Supersymmetric fermions on a graph of six sites and six bonds

Spinless fermions may not occupy both ends of a bond, and the bonds are 1–2, 2–3, 2–4, 3–5, 4–5, 5–6. Pᵢ projects on the states with all neighbours of i empty, and H = Σᵢ λᵢ²Pᵢ + Σ λᵢλⱼ(Pᵢc†ᵢcⱼPⱼ + h.c.), the second sum over bonds. Find the lowest eigenvalue E₀, and the particle numbers N at which it occurs, for
  (a) λ = (1, 1, 3, 3, 1, 3)
  (b) λ = (1, 1, 1, 1, 1, 1)
  (c) λ = (2, 2, 3, 3, 3, 1)
  (d) λ = (1, 2, 1, 1, 2, 1)

(a) Q = Σ λᵢcᵢPᵢ has Q² = 0 and QQ† + Q†Q = H. So H ≥ 0, and Q pairs every state of positive energy with one of the other parity. Counting configurations by N gives Witten's index 1 − 6 + 9 − 4 + 1 = 1, so E₀ = 0. With kets listing the occupied sites, created in ascending order, Q|i⟩ = λᵢ|∅⟩ and
  Q|13⟩ = −3|1⟩ + |3⟩; Q|14⟩ = −3|1⟩ + |4⟩; Q|15⟩ = −|1⟩ + |5⟩; Q|16⟩ = −3|1⟩ + |6⟩; Q|25⟩ = −|2⟩ + |5⟩; Q|26⟩ = −3|2⟩ + |6⟩; Q|34⟩ = −3|3⟩ + 3|4⟩; Q|36⟩ = −3|3⟩ + 3|6⟩; Q|46⟩ = −3|4⟩ + 3|6⟩
  Q|134⟩ = 3|13⟩ − 3|14⟩ + |34⟩; Q|136⟩ = 3|13⟩ − 3|16⟩ + |36⟩; Q|146⟩ = 3|14⟩ − 3|16⟩ + |46⟩; Q|346⟩ = 3|34⟩ − 3|36⟩ + 3|46⟩
  Q|1346⟩ = −3|134⟩ + 3|136⟩ − 3|146⟩ + |346⟩
On N = 1 to 4, Q has the ranks 1, 5, 3, 1, whatever the λ, as rescaling each ket by the product of its λᵢ shows. A sector has as many zero-energy states as configurations, minus the ranks of Q into it and out of it. At N = 2 the number of zero-energy states is 9 − 5 − 3 = 1, namely 9|13⟩ + 9|14⟩ − 84|15⟩ + 10|16⟩ + 84|25⟩ − 28|26⟩ + 3|36⟩ + 3|46⟩. On that state Q gives the coefficients −27 − 27 + 84 − 30 on |1⟩, −84 + 84 on |2⟩, 9 − 9 on |3⟩, 9 − 9 on |4⟩, −84 + 84 on |5⟩, 10 − 28 + 9 + 9 on |6⟩, and Q† gives 27 − 27 on |134⟩, 27 − 30 + 3 on |136⟩, 27 − 30 + 3 on |146⟩, −9 + 9 on |346⟩. All these sums vanish. So E₀ = 0, and it occurs only at N = 2.

(b) Now
  Q|13⟩ = −|1⟩ + |3⟩; Q|14⟩ = −|1⟩ + |4⟩; Q|15⟩ = −|1⟩ + |5⟩; Q|16⟩ = −|1⟩ + |6⟩; Q|25⟩ = −|2⟩ + |5⟩; Q|26⟩ = −|2⟩ + |6⟩; Q|34⟩ = −|3⟩ + |4⟩; Q|36⟩ = −|3⟩ + |6⟩; Q|46⟩ = −|4⟩ + |6⟩
  Q|134⟩ = |13⟩ − |14⟩ + |34⟩; Q|136⟩ = |13⟩ − |16⟩ + |36⟩; Q|146⟩ = |14⟩ − |16⟩ + |46⟩; Q|346⟩ = |34⟩ − |36⟩ + |46⟩
  Q|1346⟩ = −|134⟩ + |136⟩ − |146⟩ + |346⟩
On N = 1 to 4, Q has the ranks 1, 5, 3, 1. At N = 2 the number of zero-energy states is 9 − 5 − 3 = 1, namely |13⟩ + |14⟩ − 4|15⟩ + 2|16⟩ + 4|25⟩ − 4|26⟩ + |36⟩ + |46⟩. On that state Q gives the coefficients −1 − 1 + 4 − 2 on |1⟩, −4 + 4 on |2⟩, 1 − 1 on |3⟩, 1 − 1 on |4⟩, −4 + 4 on |5⟩, 2 − 4 + 1 + 1 on |6⟩, and Q† gives 1 − 1 on |134⟩, 1 − 2 + 1 on |136⟩, 1 − 2 + 1 on |146⟩, −1 + 1 on |346⟩. All these sums vanish. So E₀ = 0, and it occurs only at N = 2.

(c) Now
  Q|13⟩ = −3|1⟩ + 2|3⟩; Q|14⟩ = −3|1⟩ + 2|4⟩; Q|15⟩ = −3|1⟩ + 2|5⟩; Q|16⟩ = −|1⟩ + 2|6⟩; Q|25⟩ = −3|2⟩ + 2|5⟩; Q|26⟩ = −|2⟩ + 2|6⟩; Q|34⟩ = −3|3⟩ + 3|4⟩; Q|36⟩ = −|3⟩ + 3|6⟩; Q|46⟩ = −|4⟩ + 3|6⟩
  Q|134⟩ = 3|13⟩ − 3|14⟩ + 2|34⟩; Q|136⟩ = |13⟩ − 3|16⟩ + 2|36⟩; Q|146⟩ = |14⟩ − 3|16⟩ + 2|46⟩; Q|346⟩ = |34⟩ − 3|36⟩ + 3|46⟩
  Q|1346⟩ = −|134⟩ + 3|136⟩ − 3|146⟩ + 2|346⟩
On N = 1 to 4, Q has the ranks 1, 5, 3, 1. At N = 2 the number of zero-energy states is 9 − 5 − 3 = 1, namely 9|13⟩ + 9|14⟩ − 23|15⟩ + 15|16⟩ + 23|25⟩ − 69|26⟩ + 18|36⟩ + 18|46⟩. On that state Q gives the coefficients −27 − 27 + 69 − 15 on |1⟩, −69 + 69 on |2⟩, 18 − 18 on |3⟩, 18 − 18 on |4⟩, −46 + 46 on |5⟩, 30 − 138 + 54 + 54 on |6⟩, and Q† gives 27 − 27 on |134⟩, 9 − 45 + 36 on |136⟩, 9 − 45 + 36 on |146⟩, −54 + 54 on |346⟩. All these sums vanish. So E₀ = 0, and it occurs only at N = 2.

(d) Now
  Q|13⟩ = −|1⟩ + |3⟩; Q|14⟩ = −|1⟩ + |4⟩; Q|15⟩ = −2|1⟩ + |5⟩; Q|16⟩ = −|1⟩ + |6⟩; Q|25⟩ = −2|2⟩ + 2|5⟩; Q|26⟩ = −|2⟩ + 2|6⟩; Q|34⟩ = −|3⟩ + |4⟩; Q|36⟩ = −|3⟩ + |6⟩; Q|46⟩ = −|4⟩ + |6⟩
  Q|134⟩ = |13⟩ − |14⟩ + |34⟩; Q|136⟩ = |13⟩ − |16⟩ + |36⟩; Q|146⟩ = |14⟩ − |16⟩ + |46⟩; Q|346⟩ = |34⟩ − |36⟩ + |46⟩
  Q|1346⟩ = −|134⟩ + |136⟩ − |146⟩ + |346⟩
On N = 1 to 4, Q has the ranks 1, 5, 3, 1. At N = 2 the number of zero-energy states is 9 − 5 − 3 = 1, namely |13⟩ + |14⟩ − 2|15⟩ + 2|16⟩ + |25⟩ − 2|26⟩ + |36⟩ + |46⟩. On that state Q gives the coefficients −1 − 1 + 4 − 2 on |1⟩, −2 + 2 on |2⟩, 1 − 1 on |3⟩, 1 − 1 on |4⟩, −2 + 2 on |5⟩, 2 − 4 + 1 + 1 on |6⟩, and Q† gives 1 − 1 on |134⟩, 1 − 2 + 1 on |136⟩, 1 − 2 + 1 on |146⟩, −1 + 1 on |346⟩. All these sums vanish. So E₀ = 0, and it occurs only at N = 2.